Order of two Bloch levels at k = (1, 0, 1/2) in a base-centred orthorhombic lattice with space group Cmce

A particle in the infinite continuum has H = −∇² + V, with

V = −2 C₁ + 1.5 C₂
C₁ = cos x sin y sin 2z
C₂ = sin 2y sin z

The coordinates are the phases bᵢ·r of the conventional cell's reciprocal basis, so ∇² = ∂x² + 1.5∂y² + 0.5∂z², with energies in units of ħ²b₁²/2m. Reciprocal vectors G = (h, j, l) have integer entries with h + j even, and |G|² = h² + 1.5j² + 0.5l².

At Bloch vector k = (1, 0, 1/2), sector A is even under (x, y, z) → (−x, y, z), and odd under (−x, −y, −z). Sector B is odd under (−x, −y, −z) and (−x, y, z). Bound their lowest levels, E_A and E_B, and Δ = E_B − E_A.

Bounds are rounded outwards (lower ones down, upper ones up). Percentages, and bounds on Δ for this V, come from the printed numbers.

Term by term V ≥ −(2×1 + 1.5×1) = −3.5, and subdividing the cell proves V ≥ v = −2.71.

Sector A has symmetrized waves of kinetic energy 1.125, 1.625, 1.625, …, of which 18 are needed.

function | kinetic energy t | mean square
f₁ = cos x sin(z/2) | 1.125 | 1/4
f₂ = sin(y − z/2) | 1.625 | 1/2
f₃ = sin(y + 3z/2) | 2.625 | 1/2
f₄ = sin(y − 3z/2) | 2.625 | 1/2
f₅ = sin(y + 5z/2) | 4.625 | 1/2
f₆ = sin(y − 5z/2) | 4.625 | 1/2
f₇ = cos 2x sin(y + 3z/2) | 6.625 | 1/4
f₈ = cos 2x sin(y − 3z/2) | 6.625 | 1/4
f₉ = cos x sin(2y + z/2) | 7.125 | 1/4
f₁₀ = cos x sin(2y − z/2) | 7.125 | 1/4
f₁₁ = cos x sin(7z/2) | 7.125 | 1/4
f₁₂ = cos x sin(2y + 3z/2) | 8.125 | 1/4
f₁₃ = cos x sin(2y − 3z/2) | 8.125 | 1/4
f₁₄ = cos 2x sin(y + 5z/2) | 8.625 | 1/4
f₁₅ = cos 2x sin(y − 5z/2) | 8.625 | 1/4
f₁₆ = cos x sin(2y + 7z/2) | 13.125 | 1/4
f₁₇ = sin(3y + z/2) | 13.625 | 1/2
f₁₈ = sin(3y + 5z/2) | 16.625 | 1/2

C₁f₁ = (1/8) f₃ + (1/8) f₄ − (1/8) f₅ − (1/8) f₆ + (1/8) f₇ + (1/8) f₈ − (1/8) f₁₄ − (1/8) f₁₅
C₂f₁ = (1/4) f₉ + (1/4) f₁₀ − (1/4) f₁₂ − (1/4) f₁₃
Vf₁ = −0.25 f₃ − 0.25 f₄ + 0.25 f₅ + 0.25 f₆ − 0.25 f₇ − 0.25 f₈ + 0.375 f₉ + 0.375 f₁₀ − 0.375 f₁₂ − 0.375 f₁₃ + 0.25 f₁₄ + 0.25 f₁₅
C₁f₃ = (1/4) f₁ + (1/4) f₁₀ + (1/4) f₁₁ − (1/4) f₁₆
C₂f₃ = (1/4) f₂ − (1/4) f₆ + (1/4) f₁₇ − (1/4) f₁₈
Vf₃ = −0.5 f₁ + 0.375 f₂ − 0.375 f₆ − 0.5 f₁₀ − 0.5 f₁₁ + 0.5 f₁₆ + 0.375 f₁₇ − 0.375 f₁₈

So f₁ has energy θ = 1.125, and squared couplings (after normalization) w₃ = 0.25²×2 = 0.125, w₄ = 0.25²×2 = 0.125, w₅ = 0.25²×2 = 0.125, w₆ = 0.25²×2 = 0.125, w₇ = 0.25² = 0.0625, w₈ = 0.25² = 0.0625, w₉ = 0.375² = 0.140625, w₁₀ = 0.375² = 0.140625, w₁₂ = 0.375² = 0.140625, w₁₃ = 0.375² = 0.140625, w₁₄ = 0.25² = 0.0625 and w₁₅ = 0.25² = 0.0625. Orthogonal to f₁ and f₃, H ≥ t + v ≥ 1.625 − 2.71 = −1.085. So E = −1.13 is a lower bound if the Schur complement of H − E on f₁ and f₃ is nonnegative. Each other function lowers that by at most the product of its couplings over t + v − E, which leaves 1/4 × [[a, b], [b, c]], with
a = 2.255 − 0.125/1.045 − 0.25/3.045 − 0.125/5.045 − 0.28125/5.545 − 0.28125/6.545 − 0.125/7.045 ≥ 1.917
c = 7.51 − 0.28125/0.045 − 0.28125/3.045 − 0.5/5.545 − 0.25/11.545 − 0.28125/12.045 − 0.28125/15.045 ≥ 1.013
|b| = |−0.5 + 0.1875/3.045 + 0.1875/5.545| ≤ 0.405
As a > 0 and ac ≥ b², E_A ≥ −1.13. From above, f₁ + u f₃ has energy (1.125 − u + 5.25 u²)/(1 + 2 u²), and u = 0.16 gives E_A ≤ 1.05.

Sector B starts at t = 1.125, 2.125, 4.125, …, of which 14 are needed.

function | t | mean square
g₁ = sin x cos(z/2) | 1.125 | 1/4
g₂ = sin x cos(3z/2) | 2.125 | 1/4
g₃ = sin 2x cos(y + 3z/2) | 6.625 | 1/4
g₄ = sin 2x cos(y − 3z/2) | 6.625 | 1/4
g₅ = sin x cos(2y + z/2) | 7.125 | 1/4
g₆ = sin x cos(2y − z/2) | 7.125 | 1/4
g₇ = sin x cos(2y + 3z/2) | 8.125 | 1/4
g₈ = sin x cos(2y − 3z/2) | 8.125 | 1/4
g₉ = sin 2x cos(y + 5z/2) | 8.625 | 1/4
g₁₀ = sin 2x cos(y − 5z/2) | 8.625 | 1/4
g₁₁ = sin 2x cos(3y − 3z/2) | 18.625 | 1/4
g₁₂ = sin 2x cos(3y + 5z/2) | 20.625 | 1/4
g₁₃ = sin x cos(4y − z/2) | 25.125 | 1/4
g₁₄ = sin x cos(4y + 3z/2) | 26.125 | 1/4

C₁g₁ = −(1/8) g₃ + (1/8) g₄ − (1/8) g₉ + (1/8) g₁₀
C₂g₁ = −(1/4) g₅ + (1/4) g₆ − (1/4) g₇ + (1/4) g₈
Vg₁ = 0.25 g₃ − 0.25 g₄ − 0.375 g₅ + 0.375 g₆ − 0.375 g₇ + 0.375 g₈ + 0.25 g₉ − 0.25 g₁₀
C₁g₅ = −(1/8) g₄ + (1/8) g₉ + (1/8) g₁₁ − (1/8) g₁₂
C₂g₅ = −(1/4) g₁ + (1/4) g₂ + (1/4) g₁₃ − (1/4) g₁₄
Vg₅ = −0.375 g₁ + 0.375 g₂ + 0.25 g₄ − 0.25 g₉ − 0.25 g₁₁ + 0.25 g₁₂ + 0.375 g₁₃ − 0.375 g₁₄

Here θ = 1.125, and w₃ = 0.25² = 0.0625, w₄ = 0.25² = 0.0625, w₅ = 0.375² = 0.140625, w₆ = 0.375² = 0.140625, w₇ = 0.375² = 0.140625, w₈ = 0.375² = 0.140625, w₉ = 0.25² = 0.0625 and w₁₀ = 0.25² = 0.0625. Keeping g₁ and g₅, with E = −0.61 below 2.125 − 2.71:
a = 1.735 − 0.125/4.525 − 0.140625/5.025 − 0.28125/6.025 − 0.125/6.525 ≥ 1.613
c = 7.735 − 0.140625/0.025 − 0.0625/4.525 − 0.0625/6.525 − 0.0625/16.525 − 0.0625/18.525 − 0.140625/23.025 − 0.140625/24.025 ≥ 2.067
|b| = |−0.375 + 0.0625/4.525 + 0.0625/6.525| ≤ 0.352
As a > 0 and ac ≥ b², E_B ≥ −0.61. From above, g₁ + u g₅ has energy (1.125 − 0.75 u + 7.125 u²)/(1 + u²), and u = 0.062 gives E_B ≤ 1.11.

So far −1.66 ≤ Δ ≤ 2.24, which leaves the order open. Now let P project on a sector's n functions of least kinetic energy, listed above or not. Ritz's upper bound ignores the rest. Schur's lower bound keeps the couplings to them, but lowers V to −2.71 among them. Aronszajn's lowers W = V + 2.71 ≥ 0 to WP(PWP)⁻¹PW, and also bounds the second level, which Temple's inequality needs.

sector | n | Ritz (upper) | Schur | Aronszajn | Temple | (upper − best lower)/splitting | time
A | 1 | 1.13 | −1.09 | −1.09 | no bound | 896% | 5 ms
A | 3 | 1.13 | −0.72 | −0.61 | no bound | 702% | 5 ms
A | 7 | 0.92 | 0.56 | 0.62 | no bound | 121% | 5 ms
A | 16 | 0.817 | 0.714 | 0.722 | −6.463 | 38% | 6 ms
A | 36 | 0.7516 | 0.7478 | 0.7479 | 0.4097 | 1.5% | 9 ms
A | 84 | 0.74866 | 0.74837 | 0.74837 | 0.70824 | 0.12% | 24 ms
A | 187 | 0.74840362 | 0.74840279 | 0.74840279 | 0.74818169 | 0.00033% | 85 ms
B | 1 | 1.13 | −0.59 | −0.59 | no bound | 694% | 4 ms
B | 3 | 1.13 | 0.90 | 0.92 | 0.02 | 85% | 5 ms
B | 7 | 1.11 | 0.92 | 0.94 | 0.26 | 69% | 8 ms
B | 18 | 0.9972 | 0.9960 | 0.9960 | 0.9799 | 0.48% | 16 ms
B | 40 | 0.99676 | 0.99613 | 0.99614 | 0.98481 | 0.25% | 10 ms
B | 88 | 0.99621356 | 0.99621267 | 0.99621268 | 0.99618097 | 0.00036% | 25 ms

Hence 0.24780906 ≤ Δ ≤ 0.24781077, and A is lower. Among all the levels at this k (uncertified), E_A is shared by bands 1 and 2 and E_B is shared by bands 5 and 6.

First-order perturbation theory gives Δ = 0, missing the splitting. Second order gives 1.125 − 0.25/1.5 − 0.25/3.5 − 0.125/5.5 − 0.28125/6 − 0.28125/7 − 0.125/7.5 ≈ 0.76046 for A, which is provably too high, by about 4.9% of |Δ|. For B it gives 1.125 − 0.125/5.5 − 0.28125/6 − 0.28125/7 − 0.125/7.5 ≈ 0.99855, which is provably too high, by about 0.94% of |Δ|.

With λV in place of V, the two unrounded second-order sums predict Δ ≈ 0.2381 λ².

λ | predicted | certified Δ
−1 | 0.238 | [0.247, 0.248]
0.25 | 0.0149 | [0.0149, 0.0150]
0.5 | 0.0595 | [0.0607, 0.0608]
1 | 0.238 | [0.247, 0.248]
2 | 0.952 | [0.875, 0.876]
4 | 3.81 | [2.10, 2.11]